12 repelling beads joined by 18 springs

Classical beads a to l move in a plane. Each of the springs ab, ai, bc, bf, bj, cd, ch, cl, de, ef, ei, el, fg, fk, gh, hi, hk, ij has the energy r²/2, and each of the 66 pairs of beads adds 1/r, r being their distance. Springs can cross. Enclose the lowest energy E₀.

Bounds are rounded outwards (lower ones down, upper ones up), the best c down, and energies in other dimensions up. Unless stated otherwise, gaps come from the printed bounds, and shares of the gap are rounded so that they add up.

For any w > 0, 1/r ≥ m(w) − wr²/2 with m = (3/2)w^(1/3), and equality at w = 1/r³. Giving each pair a weight w leaves Σ m(w) plus a quadratic form in the positions, with the matrix Ω = L − L(w), where L is the springs' graph Laplacian and L(w) that of the weights. So Ω ⪰ 0 proves E₀ ≥ Σ m(w).

Equal weights. The degrees are 2, 4, 4, 2, 4, 4, 2, 4, 4, 2, 2, 2, and det(λ − L) = λ(λ − 1)²(λ − 2)³(λ − 3)²(λ − 4)(λ − 6)³. Its lowest nonzero root, 1, must cover the eigenvalue 12w of L(w), so w = 0.08333 (rounded down) and E₀ ≥ 43.24.

Paths. There are 18, 36, 12 pairs at graph distances D = 1, 2, 3. Try w = c/D³. By Cauchy–Schwarz a pair's r² is at most D times the sum of r² along a shortest path, so it loads each spring there by c/D², shared equally among such paths. The loads, divided by c, are
bc bf ch ef ei hi: 1 + 6/4 + 2/9 = 2.7222
ab ai bj cd cl de el fg fk gh hk ij: 1 + 3/4 + 2/9 = 1.9722
Loads up to 1 keep Ω ⪰ 0, so c ≈ 0.3673. The unrounded c gives m ≈ 1.0743, 0.5371, 0.3581 and E₀ ≥ 42.97. Testing Ω directly allows c = 0.5098, for 47.93.

Free weights. E is convex in the Gram matrix of the beads, so its minimum in 11 dimensions is easy to find, and its unrounded distances give the best w, here rounded down.
pairs | D | r | w | m | r in 2D
ab ai bj cd cl de el fg fk gh hk ij | 1 | 1.292 | 0.463 | 1.1604 | 1.05–1.49
bc bf ch ef ei hi | 1 | 1.563 | 0.262 | 0.9598 | 1.12–2.02
ac ae af ah bd bg bk bl cg cj ck df dh di eg ej ek fj fl gi hj hl ik il | 2 | 2.423 | 0.0703 | 0.6191 | 2.05–3.03
aj dl gk | 2 | 1.448 | 0.329 | 1.0355 | 1.23
be bh cf ci eh fi | 2 | 1.797 | 0.172 | 0.8342 | 1.75
bi ce fh | 2 | 1.254 | 0.506 | 1.1953 | 0.90
ad ag ak al dg dj dk gj gl jk jl kl | 3 | 3.108 | 0.0333 | 0.4826 | 2.76–3.99
Ω has the diagonal 0.331, 1.419, 1.419, 0.331, 1.419, 1.419, 0.331, 1.419, 1.419, 0.331, 0.331, 0.331, and exact elimination finds only the positive pivots 0.331, 0.547, 0.692, 0.07, 0.01, 0.03, 0.002, 0.006, 0.004, 0.0007, 0.0005. So E₀ ≥ 52.03. Weights of 14 digits (0.01 s) give 52.04, and with the best of 150 descents in 2D,
52.04 ≤ E₀ ≤ 53.99.

Relative to the upper bound, the gap is 20% with equal weights, 20% with paths, 11% with the best c and 3.6% with free weights. The relaxed optimum spans 7 dimensions (numerically), with Σx² = 10.7, 10.7, 1.18, 1.18, 1.05, 1.05, 1.05 along its principal axes. The trial has Σx² = 15.6, 15.6. Of the gap, from unrounded values, 0.7% is the quadratic form Ω, and the tangents lose 99.3%, led by the rows of bc (25.5%), ab (21.5%) and ac (20.3%). The best energies found in 1D (77.83) and in 3D (52.65) obey the same bound.